Testing ten moments of four fermion modes

The c are fermion operators, and n = c†c. Does any state have these means?
  (a) ⟨n₁⟩ = 0.75, ⟨n₂⟩ = 0.55, ⟨n₃⟩ = 0.2, ⟨n₁n₂⟩ = 0.55, ⟨n₁n₃⟩ = 0.15, ⟨n₁n₄⟩ = 0.55, ⟨n₂n₃⟩ = 0.1, ⟨n₃n₄⟩ = 0.05, ⟨n₂c†₁c₃⟩ = −0.2, ⟨c†₁c†₂c₄c₃⟩ = −0.45
  (b) ⟨n₁⟩ = 0.38, ⟨n₂⟩ = 0.66, ⟨n₃⟩ = 0.48, ⟨n₁n₂⟩ = 0.32, ⟨n₁n₃⟩ = 0.18, ⟨n₁n₄⟩ = 0.18, ⟨n₂n₃⟩ = 0.12, ⟨n₃n₄⟩ = 0.08, ⟨n₂c†₁c₃⟩ = −0.18, ⟨c†₁c†₂c₄c₃⟩ = 0.46
  (c) ⟨n₁⟩ = 0.24, ⟨n₂⟩ = 0.44, ⟨n₃⟩ = 0.56, ⟨n₁n₂⟩ = 0.04, ⟨n₁n₃⟩ = 0.16, ⟨n₁n₄⟩ = 0.04, ⟨n₂n₃⟩ = 0.04, ⟨n₃n₄⟩ = 0.36, ⟨n₂c†₁c₃⟩ = 0.04, ⟨c†₁c†₂c₄c₃⟩ = 0.12
  (d) ⟨n₁⟩ = 0.45, ⟨n₂⟩ = 0.15, ⟨n₃⟩ = 0.7, ⟨n₁n₂⟩ = 0.05, ⟨n₁n₃⟩ = 0.2, ⟨n₁n₄⟩ = 0.2, ⟨n₂n₃⟩ = 0.05, ⟨n₃n₄⟩ = 0.45, ⟨n₂c†₁c₃⟩ = −0.05, ⟨c†₁c†₂c₄c₃⟩ = 0.15

(a) For A = x₁·c†₁c₄c₃ + x₂·n₂c₄ + x₃·c†₃c₂c₁ with real x, every state has ⟨A†A + AA†⟩ = xᵀMx ≥ 0 (the T2 condition). Here Mᵢⱼ is the real part of ⟨Oᵢ†Oⱼ + OⱼOᵢ†⟩, for the operators O in A. The given means are real, so the adjoint of each operator has the same mean:
  M₁₁ = ⟨n₁⟩ − ⟨n₁n₃⟩ − ⟨n₁n₄⟩ + ⟨n₃n₄⟩; M₁₂ = −⟨n₂c†₁c₃⟩; M₁₃ = 0
  M₂₂ = ⟨n₂⟩; M₂₃ = ⟨c†₁c†₂c₄c₃⟩
  M₃₃ = ⟨n₃⟩ + ⟨n₁n₂⟩ − ⟨n₁n₃⟩ − ⟨n₂n₃⟩
With the given numbers, M = [[0.1, 0.2, 0], [0.2, 0.55, −0.45], [0, −0.45, 0.5]]. No principal 2 × 2 minor is negative. Completing squares,
  20xᵀMx = 2(x₁ + 2x₂)² + 3(x₂ − 3x₃)² − 17x₃².

The squared forms are independent, so a negative coefficient makes xᵀMx negative for some x, and no state has these means. For example, A = −n₂c₄ + c†₁c₄c₃ − c†₃c₂c₁ demands ⟨n₁⟩ + ⟨n₂⟩ + ⟨n₃⟩ + ⟨n₁n₂⟩ − 2⟨n₁n₃⟩ − ⟨n₁n₄⟩ − ⟨n₂n₃⟩ + ⟨n₃n₄⟩ + 2⟨n₂c†₁c₃⟩ + 2⟨c†₁c†₂c₄c₃⟩ ≥ 0, but 0.75 + 0.55 + 0.2 + 0.55 − 2·0.15 − 0.55 − 0.1 + 0.05 + 2·(−0.2) + 2·(−0.45) = −0.15.

(b) With the given numbers, M = [[0.1, 0.18, 0], [0.18, 0.66, 0.46], [0, 0.46, 0.5]]. Completing squares,
  50xᵀMx = (1/5)(5x₁ + 9x₂)² + (1/25)(23x₂ + 25x₃)² − (109/25)x₂².

No state has these means: A = −n₂c₄ + c†₁c₄c₃ + c†₃c₂c₁ demands ⟨n₁⟩ + ⟨n₂⟩ + ⟨n₃⟩ + ⟨n₁n₂⟩ − 2⟨n₁n₃⟩ − ⟨n₁n₄⟩ − ⟨n₂n₃⟩ + ⟨n₃n₄⟩ + 2⟨n₂c†₁c₃⟩ − 2⟨c†₁c†₂c₄c₃⟩ ≥ 0, but 0.38 + 0.66 + 0.48 + 0.32 − 2·0.18 − 0.18 − 0.12 + 0.08 + 2·(−0.18) − 2·0.46 = −0.02.

(c) With the given numbers, M = [[0.4, −0.04, 0], [−0.04, 0.44, 0.12], [0, 0.12, 0.4]]. Completing squares,
  25xᵀMx = (1/10)(10x₁ − x₂)² + (1/10)(3x₂ + 10x₃)² + 10x₂².

No square has a negative coefficient, which proves nothing by itself. But the means are those of |1100⟩ − 2|1010⟩ − |1001⟩ − |0110⟩ + 3|0101⟩ + 3|0011⟩ (created in the order of the modes), of squared norm 25.

(d) With the given numbers, M = [[0.5, 0.05, 0], [0.05, 0.15, 0.15], [0, 0.15, 0.5]]. Completing squares,
  20xᵀMx = (1/10)(10x₁ + x₂)² + (1/10)(3x₂ + 10x₃)² + 2x₂².

The means pass, and are those of |1100⟩ + 2|1010⟩ + 2|1001⟩ + |0110⟩ − |0101⟩ + 3|0011⟩, of squared norm 20.